Umbrella motion of isocyanamide

Let x measure the pyramidal distortion at the N of NH₂ in isocyanamide (SMILES [C-]#[N+]N), as mass-weighted distance from planarity along a relaxed path, in units of 0.75 √u Å. In cm⁻¹, on the whole line,

H = −30 d²/dx² + V, V = −4316x² + 2344x⁴.

V was fitted to CCSD(T)/def2-TZVPP energies for |x| ≤ 1.2 (rms error 40 cm⁻¹); the rounded numbers define H. Bound the lowest even and odd levels, E₀ and E₁, and their difference δ. All claims are about this model, not about experiment.

Bounds, including derived ones and any figure marked "at most", are rounded outwards (lower ones down, upper ones up). Widths, ratios and the percentage come from the printed numbers.

V has minima of −1986.8 at x = ±0.960, with harmonic quantum 1018. A tangent to V as a function of x² is an oscillator that lies under it:

V ≈ −1994.8 + 8.68x² + 2344(x² − 0.9225)².

Dropping the last term gives E₀ ≥ −1979, from −1994.8 + √(30·8.68). That falls short of the best upper bound below by 98% of the zero-point energy, 491.1. The tangent at x² = 0.937 gives E₁ ≥ −1915, from −2058.0 + 3√(30·76.656).

Bazley and Fox keep part of what was dropped: R² ≥ RPR for any projector P. For that take

V = −19713.04 + 9279.2x² + 2344(x² − 2.9)².

Its oscillator has states |n⟩ at −19713.04 + 527.613(2n + 1), and R = x² − 2.9 has ⟨n|R|n⟩ = 0.02843(2n + 1) − 2.9 and ⟨n + 2|R|n⟩ = 0.02843√((n + 1)(n + 2)). The rest of V is 2344R². With P on the first N states of a given parity, only finitely many levels move. For N = 1, R|0⟩ = −2.872|0⟩ + 0.04021|2⟩, so the even block is

[143, −271; −271, −17071],

with lowest eigenvalue at least −17076; the first unmoved even level is −14960. The smaller of the two bounds E₀, and is still below the tangent bound. Upper ends in the table are Ritz values in the same N + 1 states.

N | E₀ | E₁ | δ | width/final δ | time
1 | [−17076, −154] | [−16022, −171] | [−15868, 16905] | 130000 | 7 ms
2 | [−14968, −463] | [−13915, −606] | [−13452, 14362] | 110000 | 7 ms
4 | [−10762, −1091] | [−9713, −1204] | [−8622, 9558] | 74000 | 10 ms
6 | [−6578, −1420] | [−5538, −1453] | [−4118, 5125] | 38000 | 8 ms
8 | [−2460, −1492] | [−1558, −1494] | [−66, 966] | 4200 | 8 ms
10 | [−1495.783, −1495.708] | [−1495.521, −1495.467] | [0.18, 0.32] | 0.57 | 10 ms
12 | [−1495.7151, −1495.7135] | [−1495.46846, −1495.46827] | [0.2450, 0.2469] | 0.0077 | 20 ms
14 | [−1495.713673, −1495.713661] | [−1495.4683097, −1495.4683056] | [0.245351, 0.245368] | 6.9×10⁻⁵ | 20 ms

The two brackets separate at N = 10. At N = 6 the lower bound on E₀ is off by at most 5100 and the upper one by at most 76. The last row also gives E₂ in [−609.38583, −609.38573] and E₃ in [−591.50629, −591.50623]. Since E₀ < V(0) = 0, the ground state of isocyanamide dips at planarity; the higher eigenvalues of the last row's matrices show that exactly 4 levels lie below the barrier. The splitting is 7.3554 to 7.3560 GHz. E₃ − E₂ is 73 times δ. The semiclassical estimate 1018·exp(−7.116)/√(eπ) = 0.283, with the barrier integral at the harmonic level, is 1.15 times δ.

With the same V and other masses, and R chosen afresh for each:

change | kinetic coefficient | N | E₀ | δ | lower end/0.245351
D for H throughout | 18 | 16 | [−1603.00, −1602.99] | [0.010721, 0.010723] | 0.0437
T for H throughout | 13.7 | 18 | [−1650.73, −1650.72] | [0.0014185, 0.0014186] | 0.00578

Gaps and ratios use the printed bounds unless stated. Intermediate decimals and uncertified values are each rounded from full precision. The final bounds are the row N = 14, and the worked block is the row N = 1.